Two-dimensional H₂⁺ at a bond length of 0.8: a lower bound from the local energy, built term by term

An electron moves in the xz plane around two fixed nuclei on the z axis: A, of charge 1, at z = −0.4, and B, of charge 1, at z = 0.4. Its distances are a from A and b from B. E is the ground-state energy. In atomic units, without the constant Coulomb energy between A and B,
  H = −∇²/2 + V, with V = −1/a − 1/b.
A large variational calculation gives E ≈ −3.93042 (computed), and the continuum starts at 0. The task is to prove a lower bound without a basis set.

The configurations are |a − b| ≤ 0.8 ≤ a + b. Let c = (a² + b² − 0.64)/(2ab), the cosine of the angle between the directions to A and B. The lowest state is unique and has no nodes, so it is a function of a and b that is symmetric in a and b. With Δ = ∇²,
  |∇a|² = 1, |∇b|² = 1, ∇a·∇b = c, Δa = 1/a, Δb = 1/b.

The local energy of φ = exp(−S) is
  W = Hφ/φ = V + ΔS/2 − |∇S|²/2.
For any state ψ of this form, integration by parts gives ⟨ψ|H − W|ψ⟩ = ∫|∇ψ − ψ∇φ/φ|²/2 ≥ 0, so E ≥ inf W (Barta's inequality). Here S must be finite inside the region. It may have cusps, but no kink across a line, which would add a delta function to W. W is concave in the coefficients of S, so optimizing them is a convex problem with one constraint for each configuration, and only a few constraints are active. Adding a multiple of f to S changes W at the rate Δf/2 − ∇S·∇f. It can raise the best bound by at most its coefficient times the sum of these rates, weighted by the active constraints' Lagrange multipliers. Limits are for ε → 0⁺. Where W diverges, the constraint is that its leading coefficient is not negative, and the rates are those of that coefficient. The rates use the printed coefficients. Multipliers and optimized values are only computed. The multipliers add up to 1, apart from those where W diverges, and negligible ones are left out. “Proved” means that W ≥ the bound, with its denominators cleared, was verified rigorously for all configurations by Bernstein subdivision. Proved bounds are rounded down, and the gaps and their percentages come from the bounds and E as printed.

Start with S = α(a + b), for which
  W = (α − 2)/(2a) + (α − 2)/(2b) − α² − α²c.
With α = 2, E ≥ −8 is proved, which leaves a gap of 4.1 to the computed E.
At the optimum, the active constraints are:
  (1) a = 1.3, b = 0.5 (on the axis, on the side of B): W = −2α² + 18α/13 − 36/13, multiplier 1
  (2) a = 0.8 + ε, b = ε (at B): εW → α/2 − 1, multiplier 13
Constraint (1) lies on a = 0.8 + b, where
  W = (α − 2)/(2b) − 2α² + 5(α − 2)/(2(4 + 5b)).

Each new term comes from a scan of simple ones, with constants sized from the variational wave function. Every candidate in turn is added, with all the coefficients roughly optimized, and one is picked by how much of the gap it closes, with a penalty for a long Δf. The other candidates shown are sampled afterwards, favouring those that gain, but leaving out any that beat it or nearly tie. Pairs of the candidates shown are tried too, though some may be skipped. A pair is kept only if it looks clearly better than those tried that include the term picked and have no tiny coefficient. The search also tries dropping a term that it added earlier, or changing any constant in it. These tries are reported only when they are adopted.

Round 1. About 45 candidates are tried for a term βf, including these:
  f = ln(1 + (a − b)²), Δf = 4(8 − 33a² + 66ab − 33b²)/(25ab(1 + a² − 2ab + b²)²).
  f = (a − b)², Δf = 8 − 2a/b − 2b/a − 4c.
  f = ln(a + b), Δf = 16/(25ab(a + b)²).
  f = ab, Δf = a/b + b/a + 2c. It makes ε²W → −2β² at a = 1/ε + 0.8, b = 1/ε, so β = 0.
  f = ab/(0.3 + ab), Δf = 12(10ab − 3)(8 − 25a² − 25b²)/(5ab(3 + 10ab)³).
Two more from the sample are left out, because their weighted sums of rates are unreliable.
With all the coefficients optimized again:
  f | rates at (1), (2) | weighted sum | best β | bound
  ln(1 + (a − b)²) | −0.60, −0.49 | −7.0 | −0.67 | −4.3
  (a − b)² | −0.98, −0.8 | −11 | −0.48 | −4.1
  ln(a + b) | −4.3, 0.63 | 3.9 | no gain (meaning under about 1% of what is left to gain)
  ab/(0.3 + ab) | −2.7, 1.3 | 14 | 0.88 | −6.9
Keep (a − b)², so that S = α(a + b) + β(a − b)².
With β = −0.48 and α = 1.31, E ≥ −4.15 is proved, which leaves a gap of 0.22.
At the optimum, the active constraint is:
  (1) a = 0.826, b = 0.186 (on the side of B): multiplier 1

Round 2. About 45 candidates are tried for a term γf, including these:
  f = a²/(2 + a²) + b²/(2 + b²), Δf = 4/(2 + a²) − 12a²/(2 + a²)² + 8a⁴/(2 + a²)³ + 4/(2 + b²) − 12b²/(2 + b²)² + 8b⁴/(2 + b²)³.
  f = ln(0.5 + a + b), Δf = 1/(a(0.5 + a + b)) + 1/(b(0.5 + a + b)) − 2(1 + c)/(0.5 + a + b)².
  f = ab. It makes ε²W → −2γ² at a = 1/ε + 0.8, b = 1/ε, so γ = 0.
  f = ln(1 + (a − b)²).
  f = ab/(0.3 + ab).
  f = (a − b)⁴, Δf = 4(a − b)³/a − 4(a − b)³/b + 24(1 − c)(a − b)².
With all the coefficients optimized again:
  f | rate at (1) | best γ | bound
  a²/(2 + a²) + b²/(2 + b²) | 0.29 | 0.20 | −4.086
  ln(0.5 + a + b) | −0.53 | −0.13 | −4.074
  ln(1 + (a − b)²) | −0.61 | −0.21 | −4.016
  ab/(0.3 + ab) | −1.6 | −0.067 | −4.057
  (a − b)⁴ | 2.5 | 0.059 | −4.012
Keep (a − b)⁴, so that S = α(a + b) + β(a − b)² + γ(a − b)⁴.
With γ = 0.06, β = −0.536 and α = 1.29, E ≥ −4.014 is proved, which leaves a gap of 0.084.
At the optimum, the active constraints are:
  (1) a = 0.736, b = 0.283 (on the side of B): multiplier 0.76
  (2) a = 0.91, b = 0.11 (on the axis, on the side of B): multiplier 0.24

Round 3. About 40 candidates are tried for a term δf, including these:
  f = ln(2 + a²) + ln(2 + b²), Δf = 4/(2 + a²) − 4a²/(2 + a²)² + 4/(2 + b²) − 4b²/(2 + b²)².
  f = b/(2 + a) + a/(2 + b), Δf = 1/(b(2 + a)) − b/(a(2 + a)²) − 2c/(2 + a)² + 2b/(2 + a)³ + 1/(a(2 + b)) − a/(b(2 + b)²) − 2c/(2 + b)² + 2a/(2 + b)³.
  f = ln(0.5 + a + b).
  f = 1/(a² + b²), Δf = −8/(a² + b²)² + 8a²/(a² + b²)³ + 8b²/(a² + b²)³ + 16abc/(a² + b²)³.
  f = a²/(2 + a²) + b²/(2 + b²).
  f = ln(a + b).
  f = ab. It makes ε²W → −2δ² at a = 1/ε + 0.8, b = 1/ε, so δ = 0.
With all the coefficients optimized again:
  f | rates at (1), (2) | weighted sum | best δ | bound
  ln(2 + a²) + ln(2 + b²) | 0.64, −0.45 | 0.38 | 0.15 | −3.960
  b/(2 + a) + a/(2 + b) | 0.073, −0.90 | −0.16 | −0.36 | −3.962
  ln(0.5 + a + b) | −0.43, −0.91 | −0.55 | −0.14 | −3.945
  1/(a² + b²) | 5.1, 8.8 | 6.0 | 0.0034 | −3.995
  a²/(2 + a²) + b²/(2 + b²) | 0.42, −0.27 | 0.25 | 0.15 | −3.985
  ln(a + b) | −0.94, −2.0 | −1.2 | −0.059 | −3.952
Keep ln(0.5 + a + b), so that S = α(a + b) + β(a − b)² + γ(a − b)⁴ + δ ln(0.5 + a + b).
With δ = −0.135, γ = 0.057, β = −0.5248 and α = 1.381, E ≥ −3.9449 is proved, which leaves a gap of 0.014.
At the optimum, the active constraints are:
  (1) a = 1.06, b = 0.26 (on the axis, on the side of B): multiplier 0.35
  (2) a = 0.625, b = 0.175 (between A and B, on the side of B): multiplier 0.33
  (3) a = 0.881, b = 0.43 (on the side of B): multiplier 0.32
  (4) a = 0.8 + ε, b = ε (at B): εW → 0.5α − 0.8β − 1.024γ + 5δ/13 − 1, multiplier 0.89
Constraint (2) lies on a = 0.4 + 0.5ℓ, b = 0.4 − 0.5ℓ for some ℓ, where
  W = 4β + 24γℓ² + 5(13α + 10δ − 26)/(13(4 + 5ℓ)) + 10βℓ/(4 + 5ℓ) + 20γℓ³/(4 + 5ℓ) + 5(13α + 10δ − 26)/(13(4 − 5ℓ)) − 10βℓ/(4 − 5ℓ) − 20γℓ³/(4 − 5ℓ) − (4βℓ + 8γℓ³)²/2.

Round 4. About 35 candidates are tried for a term ηf, including these:
  f = (a − b)²/(1 + (a − b)²), Δf = 4(8 − 49a² + 98ab − 49b² + 25a⁴ − 100a³b + 150a²b² − 100ab³ + 25b⁴)/(25ab(1 + a² − 2ab + b²)³).
  f = a/(2 + a) + b/(2 + b), Δf = 1/(a(2 + a)) − 3/(2 + a)² + 2a/(2 + a)³ + 1/(b(2 + b)) − 3/(2 + b)² + 2b/(2 + b)³.
  f = a²/(2 + a) + b²/(2 + b), Δf = 4/(2 + a) − 5a/(2 + a)² + 2a²/(2 + a)³ + 4/(2 + b) − 5b/(2 + b)² + 2b²/(2 + b)³.
  f = ln(0.3 + (a − b)²), Δf = 8(24 − 155a² + 310ab − 155b²)/(5ab(3 + 10a² − 20ab + 10b²)²).
  f = (a − b)⁶, Δf = 6(a − b)⁵/a − 6(a − b)⁵/b + 60(1 − c)(a − b)⁴.
With all the coefficients optimized again:
  f | rates at (1), (2), (3), (4) | weighted sum | best η | bound
  (a − b)²/(1 + (a − b)²) | −0.86, 0.75, 0.21, −0.30 | −0.25 | −0.037 | −3.9353
  a/(2 + a) + b/(2 + b) | −0.971, 1.02, −0.796, 0.25 | −0.035 | no gain
  a²/(2 + a) + b²/(2 + b) | −0.89, 1.6, −0.40, 0 | 0.089 | no gain
  ln(0.3 + (a − b)²) | −2.5, 1.1, 0.31, −0.85 | −1.2 | −0.0074 | −3.9371
  (a − b)⁶ | −2.9, 2.4, 0.71, −0.98 | −0.87 | −0.012 | −3.9344
Keep (a − b)⁶, so that S = α(a + b) + β(a − b)² + γ(a − b)⁴ + δ ln(0.5 + a + b) + η(a − b)⁶.
With η = −0.0125, δ = −0.136, γ = 0.0714, β = −0.5296 and α = 1.37933, E ≥ −3.9346 is proved, which leaves a gap of 0.0042.

So far, S = 1.37933(a + b) − 0.5296(a − b)² + 0.0714(a − b)⁴ − 0.136 ln(0.5 + a + b) − 0.0125(a − b)⁶
gives E ≥ −3.9346. The gap is 0.10% of the first one, and 0.11% of the binding energy. Optimized, all the terms give −3.9344, and leaving out one that was added earlier would give:
  without (a − b)²: −4.60
  without (a − b)⁴: −3.984
  without ln(0.5 + a + b): −4.002

The search went further. Those steps are left out, as each gained little or was not proved, but they did lead to a better bound. The best one proved is E ≥ −3.9342, which leaves a gap of 0.0038, and comes from
  S = 1.3792(a + b) − 0.5281(a − b)² + 0.069(a − b)⁴ − 0.136 ln(0.5 + a + b) − 0.011(a − b)⁶ − 0.0006(a − b)²/(0.3 + (a − b)²).